Choosing moments to bound the energy of a seven-site cluster with 13 bonds in the Hubbard model

The seven sites have one orbital each, and the 13 bonds are 1–2–…–7, 1–4, 1–7, 2–4, 2–6, 3–7, 4–7 and 5–7. The Hamiltonian is H = −t Σ hᵢⱼ + U Σ nᵢ↑nᵢ↓, where hᵢⱼ = Σσ (c†ᵢσ cⱼσ + h.c.) hops along a bond. Here t = −1 and U = 2, so energies are in units of |t|.

E₀ is the lowest energy of this finite lattice model with six electrons. Which of 10 families of constraints raise a lower bound on it most cheaply?

Bounds are rounded outwards (lower ones down, upper ones up), and in the table of candidates, shares between 1.5% and 2% are rounded down. Unless stated otherwise, gaps and percentages come from the printed numbers.

The one-electron levels are −2.472, −1.920, −0.606, 0, 0.190, 0.947 and 3.861, so six free electrons close a shell below a gap of 0.606, at a total of −10.00. With the interaction, the best determinant found, with Sᶻ = 1, gives E₀ ≤ −7.1878, and a Lanczos vector of spin 0 over 1225 determinants gives E₀ ≤ −7.5250. Their difference, 0.3372, serves as the correlation energy.

A ground state makes the matrix ⟨A†B⟩ positive semidefinite for A, B in any list of operators, and has ⟨A†(Σnᵢ − 6)⟩ = 0, so the least ⟨H⟩ under these conditions is a lower bound. The first list has 1, cᵢσ, nᵢ, nᵢ↑nᵢ↓, cᵢ↑cᵢ↓, the spins Sᵢ and their adjoints. Averaging over spin rotations and the symmetry (1↔3) leaves 123 unknown moments, and the bound is −9.6447. No state has the optimal moments found. They make site 4 empty, single and double with probabilities p₀ = 0.000, p₁ = 1.000 and p₂ = 0.000, for which Cauchy–Schwarz limits √(⟨h₁₄⟩² + ⟨h₂₄⟩² + ⟨h₃₄⟩² + ⟨h₄₅⟩² + ⟨h₄₇⟩²) to √(8p₁)(√p₀ + √p₂) = 0.00, yet they have √(0.947² + 0.311² + 0.947² + 0.361² + 0.857²) = 1.66.

At site 1 the equations of motion are
  [c₁↑, H] = c₂↑ + c₄↑ + c₇↑ + 2n₁↓c₁↑,
  [n₁↓c₁↑, H] = 2n₁↓c₁↑ + (n₁↓c₂↑ − S⁻₁c₂↓ + c†₂↓c₁↑c₁↓) + (n₁↓c₄↑ − S⁻₁c₄↓ + c†₄↓c₁↑c₁↓) + (n₁↓c₇↑ − S⁻₁c₇↓ + c†₇↓c₁↑c₁↓).
They suggest some of these 10 candidates, each taken together with adjoints, spin-rotated images and i ↔ j:
- Hubbard operators: nᵢ↓cᵢ↑ on the 7 sites
- bond hops: c†ᵢσ cⱼσ′ on the 13 bonds
- spin-dressed electrons: Sᶻᵢcⱼ↑ + S⁻ᵢcⱼ↓ on the 13 bonds
- charge-dressed electrons: nᵢcⱼ↑ on the 13 bonds
- pair-dressed holes: c†ⱼ↓cᵢ↑cᵢ↓ on the 13 bonds
- spin-3/2 operators: S⁺ᵢcⱼ↓ on the 13 bonds
- exchange operators: Sᵢ·Sⱼ on the 13 bonds
- distant spin dressings: Sᶻᵢcₖ↑ + S⁻ᵢcₖ↓ on the 8 pairs i, k two bonds apart
- two-site density matrices: ρ ⪰ 0 on the 13 bonds
- three-site density matrices: ρ ⪰ 0 on the 26 connected triples

Each round tries every candidate left. The table gives the share of the remaining gap that it closes, and in brackets the moments that it adds. Of those that close at least 2% and a third of the round's largest share, the best per added moment is kept. A row ends when its family is kept. We stop after six rounds. Figures for sets whose bounds aren't printed use unrounded values.

candidate | round 1 | round 2 | round 3 | round 4 | round 5 | round 6
Hubbard operators | 67% (47)
bond hops | 50% (287) | 7% (267) | 18% (232) | 1.8% (166) | 2% (112) | 3% (85)
spin-dressed electrons | 0% (293) | 59% (325) | 71% (435)
charge-dressed electrons | 28% (273) | 18% (305) | 22% (463) | 26% (505)
pair-dressed holes | 27% (259) | 8% (325) | 10% (454) | 27% (540) | 44% (705)
spin-3/2 operators | 0% (275) | 0% (255) | <0.1% (201) | 1.8% (0) | 4% (0) | 1% (0)
exchange operators | 0% (125) | 0% (125) | <0.1% (121) | 1% (82) | 0.3% (82) | 0.2% (82)
distant spin dressings | 0% (124) | 43% (150)
two-site density matrices | 22% (30) | 4% (0) | 5% (0) | 0.3% (0) | 0% (0) | 0% (0)
three-site density matrices | 51% (1261) | 50% (1214) | 37% (1160) | 17% (947) | 14% (769) | 21% (556)

round | added | moments | largest block | seconds for the kept set | E₀ ≥ | gap/correlation energy
1 | Hubbard operators | 170 | 12 | 0.05 | −8.2175 | 205%
2 | distant spin dressings | 320 | 23 | 0.09 | −7.9212 | 117%
3 | spin-dressed electrons | 755 | 43 | 0.6 | −7.6413 | 34%
4 | charge-dressed electrons | 1260 | 63 | 1.6 | −7.6113 | 26%
5 | pair-dressed holes | 1965 | 83 | 4.0 | −7.5732 | 14%
6 | three-site density matrices | 2521 | 83 | 9.9 | −7.5629 | 11%

The spin-dressed electrons work together with the Hubbard operators: they raise the bound by under 0.001 in round 1, but by 0.410 in round 2. Once the Hubbard operators are in, the gain from bond hops falls from 1.066 to 0.049. Leaving one family out of the final set multiplies its gap by 9.5 (Hubbard operators), 2.6 (distant spin dressings), 3.9 (spin-dressed electrons), 1.52 (charge-dressed electrons), 1.96 (pair-dressed holes) and 1.27 (three-site density matrices).

Here are some uncertified moments of the optima found, beside the symmetry-averaged trial state's. Spin correlations are left out where the energy needn't fix them yet.

moment | round 1 | round 2 | round 6 | trial state
⟨n₁⟩ | 0.879 | 0.822 | 0.725 | 0.631
⟨n₂⟩ | 0.745 | 0.735 | 0.730 | 0.723
⟨n₄⟩ | 0.970 | 0.999 | 1.060 | 1.114
⟨n₅⟩ | 0.882 | 0.906 | 0.977 | 1.034
⟨n₆⟩ | 0.720 | 0.709 | 0.695 | 0.692
⟨n₁↑n₁↓⟩ | 0.049 | 0.068 | 0.062 | 0.048
⟨n₂↑n₂↓⟩ | 0.064 | 0.078 | 0.088 | 0.091
⟨n₄↑n₄↓⟩ | 0.116 | 0.151 | 0.222 | 0.266
⟨n₅↑n₅↓⟩ | 0.093 | 0.115 | 0.169 | 0.199
⟨n₆↑n₆↓⟩ | 0.058 | 0.065 | 0.073 | 0.075
⟨h₁₂⟩ | −0.726 | −0.722 | −0.722 | −0.728
⟨h₁₄⟩ | −0.801 | −0.849 | −0.890 | −0.969
⟨h₁₇⟩ | −0.563 | −0.486 | −0.432 | −0.353
⟨h₂₄⟩ | −0.422 | −0.366 | −0.335 | −0.314
⟨h₂₆⟩ | −1.051 | −1.127 | −1.200 | −1.250
⟨S₁·S₂⟩ | – | – | −0.065 | −0.059
⟨S₁·S₄⟩ | – | – | −0.113 | −0.112
⟨S₁·S₇⟩ | – | – | −0.040 | −0.007
⟨S₂·S₄⟩ | – | – | −0.012 | −0.004

The mean occupations per one-electron orbital, each rounded on its own, are:

level | round 1 | round 2 | round 6 | trial state
−2.472 | 1.972 | 1.948 | 1.951 | 1.956
−1.920 | 1.945 | 1.917 | 1.929 | 1.932
−0.606 | 1.158 | 1.388 | 1.631 | 1.918
0.000 | 0.662 | 0.566 | 0.306 | 0.055
0.190 | 0.224 | 0.159 | 0.103 | 0.058
0.947 | 0.038 | 0.014 | 0.063 | 0.062
3.861 | 0.001 | 0.007 | 0.017 | 0.020

With the multipliers checked in interval arithmetic, the families kept give −7.5629 ≤ E₀ ≤ −7.5250. For other values of U, here is the bracket with the first list and Hubbard operators, and the share of it that one more family closes.

U | −8 | −2 | 1 | 4 | 8 | 16
E₀ ≤ | −27.335 | −13.306 | −8.652 | −6.110 | −4.816 | −4.087
E₀ ≥ | −28.352 | −13.646 | −8.839 | −7.441 | −6.638 | −6.023
bond hops | 0.2% | 7% | 29% | 2% | 2% | 3%
spin-dressed electrons | 12% | 37% | 77% | 55% | 56% | 60%
charge-dressed electrons | 49% | 46% | 38% | 14% | 16% | 24%
pair-dressed holes | 24% | 29% | 23% | 5% | 3% | 2%
spin-3/2 operators | 0% | 0% | 0% | 0% | 0% | 0%
exchange operators | 0% | 0% | 0% | 0% | 0% | 0%
distant spin dressings | 9% | 34% | 51% | 38% | 31% | 24%
two-site density matrices | 2% | 1% | 2% | 9% | 20% | 34%
three-site density matrices | 47% | 42% | 52% | 44% | 45% | 53%